XY network of six spins with a mode that reaches one spin

With Pauli matrices X, Y, Z, and no cut-off on the quanta, whose energy is the unit,
H = h + a†a + gV(a + a†), g = 1,
h = 0.5(Z₁ + Z₂ + Z₃ + Z₄ + Z₅ + Z₆) + 0.5(X₁X₂ + Y₁Y₂ + X₁X₃ + Y₁Y₃ + X₁X₄ + Y₁Y₄ + X₂X₃ + Y₂Y₃ + X₂X₅ + Y₂Y₅ + X₂X₆ + Y₂Y₆ + X₃X₄ + Y₃Y₄ + X₄X₅ + Y₄Y₅ + X₄X₆ + Y₄Y₆ + X₅X₆ + Y₅Y₆),
V = Z₄.
Enclose the lowest energy E.

Bounds are rounded outwards (lower ones down, upper ones up). Gaps come from the printed numbers.

h has the lowest level −4.675. With |A|² = A†A, dropping |a + gV|² leaves h − V² ≥ −5.675, where
V² = 1.
The bound ignores the commutators
C = [h, V] = −i(X₁Y₄ − Y₁X₄ + X₃Y₄ − Y₃X₄ − X₄Y₅ + Y₄X₅ − X₄Y₆ + Y₄X₆),
D = [V, C] = −2(X₁X₄ + Y₁Y₄ + X₃X₄ + Y₃Y₄ + X₄X₅ + Y₄Y₅ + X₄X₆ + Y₄Y₆),
C†C = 8 + 2(X₁X₃ + Y₁Y₃ − Z₁Z₄ + X₁X₅ + Y₁Y₅ + X₁X₆ + Y₁Y₆ − Z₃Z₄ + X₃X₅ + Y₃Y₅ + X₃X₆ + Y₃Y₆ − Z₄Z₅ − Z₄Z₆ + X₅X₆ + Y₅Y₆).

Eigenstates have ⟨[H, Va]⟩ = ⟨(C − V)a − gV²⟩ = 0. Adding cg times this and its adjoint turns the square into |a + g(1 − c)V − gcC|², and leaves h − g²[(1 + c²)V² − c(1 − c)D + c²C†C]. Its lowest level, a lower bound on E for any c, is at least −5.312 at c = 0.05, −5.096 at 0.1, −5.027 at 0.15, −5.104 at 0.2 and −5.329 at 0.25 (near the best of eleven values tried, 20 ms in all). For c = 0.15 the operator is
h − 1.0225V² + 0.1275D − 0.0225C†C = −1.2025 + 0.5(Z₁ + Z₂ + Z₃ + Z₄ + Z₅ + Z₆) + 0.5(X₁X₂ + Y₁Y₂ + X₂X₃ + Y₂Y₃ + X₂X₅ + Y₂Y₅ + X₂X₆ + Y₂Y₆) + 0.455(X₁X₃ + Y₁Y₃ + X₅X₆ + Y₅Y₆) + 0.245(X₁X₄ + Y₁Y₄ + X₃X₄ + Y₃Y₄ + X₄X₅ + Y₄Y₅ + X₄X₆ + Y₄Y₆) + 0.045(Z₁Z₄ − X₁X₅ − Y₁Y₅ − X₁X₆ − Y₁Y₆ + Z₃Z₄ − X₃X₅ − Y₃Y₅ − X₃X₆ − Y₃Y₆ + Z₄Z₅ + Z₄Z₆).

The adiabatic bound works with the coordinate q = (a + a†)/2 instead. The zero-point energy of an oscillator of frequency κ gives a†a ≥ (1 − κ²)q² − (1 − κ)/2, and what is left can be minimized at each q. The lowest level of h + 2qV is concave in q, so it lies above its chords, and its slope is at most 2 in size. At q = −1.2, −1, …, 1.2 it is at least −5.783, −5.494, −5.234, −5.011, −4.836, −4.721, −4.675, −4.704, −4.849, −5.16, −5.496, −5.849, −6.213. With κ = 0.25 the worst piece is −4.084 − 1.765q + 0.9375q² − 0.375, at q ≈ 0.941, so E ≥ −5.290. A finer and wider grid gives −5.288 at κ = 0.25, and a coherent state at q = 0.9 gives E ≤ −4.860.

Ritz gives −4.857 with 1 quantum, −4.892 with 2, −4.9111 with 4 and −4.9161382 with 8. From below, E ≥ x if every 64×64 pivot Fₙ = h + n − x − (n + 1)g²VFₙ₊₁⁻¹V is positive, where a completed square shows Fₙ ≥ n/2 for large n. With that and Ritz at 19 quanta, E is in [−4.9161407, −4.9161406] (90 ms). Relative to the shift from h's level (≈ 0.241) the gaps are 315% (square), 46% (commutator) and 154% (adiabatic).

uncertified means | h | D | C†C
lowest level at c = 0 | −4.67 | 8.75 | 19.64
at c = 0.15 | −4.67 | 8.68 | 19.50
Ritz state, with ⟨a†a⟩ ≈ 0.66 | −4.13 | 3.12 | 8.61

As g varies, with the lower bounds on the left:
g | square | commutator (c) | adiabatic (κ) | E | coherent state
0.25 | −4.738 | −4.697 (0.15) | −4.701 (0.95) | [−4.687, −4.686] | −4.675
0.5 | −4.925 | −4.763 (0.15) | −4.777 (0.8) | [−4.725, −4.724] | −4.675
0.75 | −5.238 | −4.872 (0.15) | −4.930 (0.5) | [−4.793, −4.792] | −4.675
1 | −5.675 | −5.027 (0.15) | −5.288 (0.25) | [−4.917, −4.916] | −4.860
1.5 | −6.925 | −6.023 (0.1) | −6.435 (0.1) | [−5.980, −5.979] | −5.962
2 | −8.675 | −7.695 (0.05) | −8.136 (0.05) | [−7.657, −7.656] | −7.650